Free energy of the hard-core lattice gas on the dual martini lattice with two types of bond

The infinite dual martini lattice has sites A and B in each cell (x,y). With a bare letter meaning cell 0, the bonds of type 1 are the translates of A–A(1,0), A–A(0,1), A–A(1,−1), A–B and A–B(−1,0); those of type 2 are the translates of A–B(0,−1). Each site holds n = 0 or 1 particles. The Boltzmann weight has a factor (1 − nᵢnⱼ) for each bond of type 1, (8/7)^(nᵢnⱼ) for each bond of type 2 and (1/2)^nᵢ for each site. Z sums these weights on a box of N sites with free boundaries. Bound p = lim (ln Z)/N, which is −βf per site.

Bounds are rounded outwards (lower ones down, upper ones up). Gaps and percentages come from the printed numbers.

Give the states 0, 1 independent probabilities (1, 0) on A; (2/3, 1/3) on B, which breaks no exclusion. By Gibbs–Bogoliubov, p is at least any state's entropy plus its mean log weight, here 0.3183 + (1/6) ln(1/2), so p ≥ 0.2027.

Order the sites by y, then x, then letter, and write the weight as a product of one factor W per site, which depends on that site and on a few earlier ones, its shield. Summing over the last site turns its W into a number R(shield), and so on backwards, so each site multiplies Z by between min R and max R. Moving a positive factor from some sites in one W to their translates in another leaves p unchanged, and can make R more even. Each site is numbered 0, and its shield 1, 2, … is the first k of its list, but always includes those before the semicolon, with which it interacts.
A: B(−1,0), A(−1,0), A(1,−1), B(0,−1), A(0,−1); A(2,−1), A(3,−1), A(−2,0), B(1,−1), A(4,−1), A(−3,0), B(2,−1), B(−2,0), A(5,−1)
B: A; A(2,−1), A(1,−1), A(3,−1), B(1,−1), A(−1,0), A(4,−1), B(2,−1), A(−2,0), A(5,−1), B(−1,0), B(3,−1), A(−3,0), A(6,−1)
States that break an exclusion within the shield cannot occur, and are left out.

With nothing moved, only the sites that interact with site 0 matter.
A: With the exclusion already obeyed on 1–2, 3–4, 2–5, 3–5 and 4–5, W = (1 − n₀n₁)(1 − n₀n₂)(1 − n₀n₃)(1 − n₀n₅) · (8/7)^(n₀n₄) · (1/2)^n₀, so R(00000) = 1 + 1/2 = 3/2, R(00010) = 1 + 4/7 = 11/7, and otherwise R = 1.
B: W = (1 − n₀n₁) · (1/2)^n₀, so R(0) = 1 + 1/2 = 3/2, R(1) = 1.
Hence 1 × 1 ≤ e^(2p) ≤ 11/7 × 3/2, and 0.000 ≤ p ≤ 0.429.

At k = 1, move factors from 2 of A to 0 of A; 3 of A to 0 of A; 5 of A to 0 of A; 1 of A to 0 of B and 1 of B to 0 of A.
A: With the exclusion already obeyed on 1–2, 3–4, 2–5, 3–5 and 4–5, W = (1 − n₀n₁)(1 − n₀n₂)(1 − n₀n₃)(1 − n₀n₅) · (8/7)^(n₀n₄) · (1/2)^n₀ · (8/9)^(3n₀ − n₁ − n₂ − n₃ − n₅) · (9/13)^n₀, so R(00000) = 1 + 0.243 = 1.243, R(00010) = 1 + 0.278 = 1.278, R(01100) = R(10001) = R(10100) = 1.266, and otherwise R = 1.125.
B: W = (1 − n₀n₁) · (1/2)^n₀ · (8/9)^n₀ · (13/9)^n₁, and R = 1 + 4/9 = 13/9 always.
Hence, rounding outwards, 1.125 × 13/9 ≤ e^(2p) ≤ 1.278 × 13/9, and 0.242 ≤ p ≤ 0.307.

Next, arbitrary moved factors are optimized for each side separately, the lower one by a local search. The upper bound is then the Markov entropy decomposition, which replaces the entropy per site by that of a site given its shield. Gaps are relative to Δ ≈ 0.274, the midpoint of the best bounds.
k | shield states | p ≥ | p ≤ | gap/Δ | time
1 | 13 | 0.266 | 0.293 | 9.9% | 0.1 s
2 | 15 | 0.268 | 0.293 | 9.1% | 0.1 s
3 | 16 | 0.271 | 0.283 | 4.4% | 0.1 s
4 | 19 | 0.271 | 0.283 | 4.4% | 0.1 s
6 | 38 | 0.2730 | 0.2749 | 0.69% | 0.1 s
8 | 98 | 0.27376 | 0.27474 | 0.36% | 0.1 s
10 | 246 | 0.27424 | 0.27450 | 0.095% | 0.2 s
12 | 567 | 0.27429 | 0.27442 | 0.047% | 0.7 s
14 | 1,400 | 0.274326 | 0.274352 | 0.0095% | 3 s

Adding A(1,−1) for B at k = 3 divides the gap by 2.1, while adding A(3,−1) for B at k = 4 doesn't change it to the digits shown. The Bethe approximation, 0.2778, lies 1.3% of Δ above the best upper bound. At k = 12, the upper bound is 0.429 with nothing moved, 0.2923 with one-site factors, 0.27458 with pairs and 0.27442 with all.

The local distribution that attains the k = 14 upper bound has, uncertified, ⟨nᵢnⱼ⟩ = 0.036 on type 2 and ⟨nᵢ⟩ = 0.184, against 0 and 0.167 in the product state. With the weight (1/2)^(nᵢ) changed to w^(nᵢ), the bounds on p are these.
w | product state ≥ | k = 12 ≥ | k = 12 ≤
1/5 | 0.091 | 0.141526 | 0.141574
1/3 | 0.143 | 0.206983 | 0.207069
2/5 | 0.168 | 0.235450 | 0.235550
1/2 | 0.202 | 0.27429 | 0.27442
3/5 | 0.235 | 0.30946 | 0.30959
2/3 | 0.255 | 0.33122 | 0.33137
4/5 | 0.293 | 0.37145 | 0.37160